Lower bounds from spin-reflection positivity for the pentadienyl radical in the Hubbard model

The molecule is C₅H₇, with the SMILES [CH2]C=CC=C. Its five carbons, numbered in that order, have one π orbital each, and the four bonds are 1–2–3–4–5. The Hamiltonian is H = −t Σ hᵢⱼ + U Σ nᵢ↑nᵢ↓, where hᵢⱼ = Σσ (c†ᵢσ cⱼσ + h.c.) hops along a bond. Here t = 1 and U = 3, so energies are in units of t.

E(M) is the lowest energy of this finite lattice model with five π electrons and Sᶻ = M, that is, with total spin at least M. We certify these energies and the spin gap.

Bounds are rounded outwards (lower ones down, upper ones up), unless marked ≈. Differences and percentages come from the printed numbers, and errors marked < are rounded up.

Atoms 1, 3 and 5 form one sublattice, against two in the other, and we start from half the difference, M = 1/2. Exchange particles and holes for the down spins, with a sign on one sublattice. A state becomes a 10×10 matrix W, indexed by the occupations a of three up electrons and b of three down holes. H acts as L(W) = TW + WT + D∘W, where T is the spinless hopping, ∘ multiplies entries, and D(a, b) = 9 − 3a·b. The cross term is minus a Gram matrix.

Replacing a Hermitian W by |W| can't raise that term and changes no other, so some lowest state has W₀ ⪰ 0 (Lieb). If W ≻ 0 and L(W) ⪰ eW, then E(1/2) tr(W₀W) = tr(W₀L(W)) ≥ e tr(W₀W). This matrix form of Barta's bound needs only 10×10 factorizations for 100 amplitudes. The Hückel levels are ±1.732, ±1 and 0. W = 1 has L(W) = 2T, so the lowest three give e ≈ 2×(−2.732) = −5.464. The best determinant found gives −2.43570 and a converged Lanczos vector −2.90466. Errors below are measured from the latter, as shares of the correlation energy between the two, 0.46896.

The matrix exp(−βT) is a projected spin-density-wave state, and multiplying its entries by exp(−gD), a Gutzwiller factor, keeps it positive. With tr W² = 1 and δ = 10⁻⁷ added to the diagonal, the largest e and the Rayleigh quotient bracket E(1/2) (a dash is below −100):

β | g = 0 | g = 0.05 | g = 0.1 | g = 0.2 | g = 0.3
0.3 | [−3.76, −2.06] | [−4.0, −1.8] | [−4.1, −1.7] | [−4.4, −1.3] | [−4.7, −1.0]
0.5 | [−3.56, −2.55] | [−3.36, −2.46] | [−3.54, −2.32] | [−3.89, −1.97] | [−4.2, −1.5]
0.7 | [−12.1, −2.64] | [−4.8, −2.68] | [−3.22, −2.64] | [−3.56, −2.37] | [−3.91, −1.99]
1.5 | [–, −2.27] | [−22, −2.57] | [−8.8, −2.76] | [−3.21, −2.848] | [−3.43, −2.62]
3 | [–, −2.01] | [−32, −2.36] | [−14, −2.61] | [−6.9, −2.828] | [−5.4, −2.71]
10 | [–, −1.96] | [−42, −2.31] | [−22, −2.56] | [−10.9, −2.80] | [−7.4, −2.70]

The best lower bound here, at β = 1.5 and g = 0.2, errs by 65%, and the best upper bound, at the same point, by 12%. Lanczos vectors grown from W = 1 needn't be positive, so δ is tuned for their lower bounds.

steps | least eigenvalue of W | δ | E(1/2) ≥ | error | E(1/2) ≤ | error
4 | 0.03 | 0.1 | −3.22 | 67% | −2.775 | 28%
8 | 0.02 | 0.01 | −2.958 | 11% | −2.90383 | 0.18%
12 | 0.02 | 3×10⁻⁴ | −2.9064 | 0.37% | −2.90466 | <0.003%

After 27 Lanczos steps, W's eigenvalues begin 0.909, 0.261, 0.228, 0.162 and 0.136. With δ = 10⁻⁷ it proves −2.90467 ≤ E(1/2) ≤ −2.90466, in 0.01 s. Other sectors go the same way.

M | size of W | free electrons | E(M) ≥ | E(M) ≤ | E(M) − E(M − 1)
1/2 | 10 | −5.464 | −2.9047 | −2.9046 | –
3/2 | 5 | −3.464 | −1.8088 | −1.8087 | [1.0958, 1.0960]
5/2 | 1 | 0.000 | 0.0000 | 0.0000 | [1.8087, 1.8088]

So the ground state is a doublet, and the lowest state of higher spin is 1.0958 to 1.0960 above it, against 2.000 for free electrons.